A sum of squares for two coupled anharmonic coordinates

(a) A particle in two dimensions has H = −∇² + V with V = x⁴ + 2x²y² + 9y⁴ + 9xy − y²/2 (ħ²/2m = 1). E₀ is its lowest energy. Enclose E₀ between a sum of squares and a Gaussian.
(b) As in (a), with V = 4x⁴ + 2x²y² + 9y⁴ + 9xy − y²/2.
(c) As in (a), with V = 9x⁴ + 2x²y² + 9y⁴ + 9xy − y²/2.

Bounds are rounded outwards (lower ones down, upper ones up). Gaps and percentages come from the rounded numbers as printed.

(a) For any real vector field W, H = ΣAᵢ†Aᵢ + U with Aᵢ = ∂ᵢ + Wᵢ and U = V + div W − |W|². So E₀ ≥ min U.

W = (x, y) has div W = 2 and |W|² = x² + y², so
  U = x⁴ + 2x²y² + 9y⁴ − x² + 9xy − 3y²/2 + 2
    = (x² − y² − 1)² + 8(y² − 13/32)² + 4(xy + 3/4)² + (x + 3y/2)² + 3y²/4 − 329/128
and E₀ ≥ −329/128 > −2.58.

W = (0, y) has div W = 1 and |W|² = y², so
  U = x⁴ + 2x²y² + 9y⁴ + 9xy − 3y²/2 + 1
    = (x² − y² − 1/2)² + 8(y² − 13/32)² + 4(xy + 5/8)² + (x + 2y)² − 273/128
and E₀ ≥ −273/128 > −2.14.

W = (x + 4y/3, 4x/3 + 7y/3) has div W = 10/3 and |W|² = 25x²/9 + 80xy/9 + 65y²/9, so
  U = x⁴ + 2x²y² + 9y⁴ − 25x²/9 + xy/9 − 139y²/18 + 10/3
    = (x² + 5y²/6 − 25/18)² + (299/36)(y² − 292/897)² + (1/3)(xy + 1/6)² + 4157/8073
and E₀ ≥ 4157/8073 > 0.51.

Upper bound. Let ψ² be Gaussian with covariance C = [[α, κ], [κ, β]] and mean 0, so that its kinetic energy is tr C⁻¹/4. Here ⟨V⟩ = 3α² + 2αβ + 4κ² + 27β² + 9κ − β/2. With α = 1/3, β = 1/6 and κ = −1/12, E₀ ≤ (6/7 + 12/7) + (1/3 + 5/36 + 3/4 − 3/4 − 1/12) = 373/126 < 2.97.

So 0.51 ≤ E₀ ≤ 2.97, a gap of 46% of the zero-point energy (5.38). Numerically (uncertified) E₀ ≈ 2.678. On the same scale the lower bounds −2.58, −2.14 and 0.51 miss it by 98%, 90% and 40%, and the upper by 5.4%.

(b) W = (x, y) has div W = 2 and |W|² = x² + y², so
  U = 4x⁴ + 2x²y² + 9y⁴ − x² + 9xy − 3y²/2 + 2
    = 4(x² + y²/8 − 5/8)² + (143/16)(y² − 3/11)² + (xy + 1/2)² + 4(x + y)² − 21/44
and E₀ ≥ −21/44 > −0.48.

W = (2x + y, x + 5y/2) has div W = 9/2 and |W|² = 5x² + 9xy + 29y²/4, so
  U = 4x⁴ + 2x²y² + 9y⁴ − 5x² − 31y²/4 + 9/2
    = 4(x² + y²/4 − 5/8)² + (35/4)(y² − 13/35)² + 969/560
and E₀ ≥ 969/560 > 1.73.

Upper bound. Here ⟨V⟩ = 12α² + 2αβ + 4κ² + 27β² + 9κ − β/2. With α = 1/5, β = 1/5 and κ = −3/50, E₀ ≤ (125/91 + 125/91) + (12/25 + 59/625 + 27/25 − 27/50 − 1/10) < 3.77.

So 1.73 ≤ E₀ ≤ 3.77, a gap of 40% of the zero-point energy (5.14). Numerically (uncertified) E₀ ≈ 3.556. On the same scale the lower bounds −0.48 and 1.73 miss it by 79% and 36%, and the upper by 4.2%.

(c) W = (x, y) has div W = 2 and |W|² = x² + y², so
  U = 9x⁴ + 2x²y² + 9y⁴ − x² + 9xy − 3y²/2 + 2
    = 9(x² − 5/18)² + 9(y² − 11/36)² + 2(xy + 1/4)² + 4(x + y)² + 49/144
and E₀ ≥ 49/144 > 0.34.

W = (5x/2 + y, x + 2y) has div W = 9/2 and |W|² = 29x²/4 + 9xy + 5y², so
  U = 9x⁴ + 2x²y² + 9y⁴ − 29x²/4 − 11y²/2 + 9/2
    = 9(x² + y²/12 − 29/72)² + (143/16)(y² − 235/858)² + x²y²/2 + 2033/858
and E₀ ≥ 2033/858 > 2.36.

Upper bound. Here ⟨V⟩ = 27α² + 2αβ + 4κ² + 27β² + 9κ − β/2. With α = 1/6, β = 1/6 and κ = −1/30, E₀ ≤ (25/16 + 25/16) + (3/4 + 3/50 + 3/4 − 3/10 − 1/12) = 2581/600 < 4.31.

So 2.36 ≤ E₀ ≤ 4.31, a gap of 37% of the zero-point energy (5.30). Numerically (uncertified) E₀ ≈ 4.167. On the same scale the lower bounds 0.34 and 2.36 miss it by 72% and 34%, and the upper by 2.7%.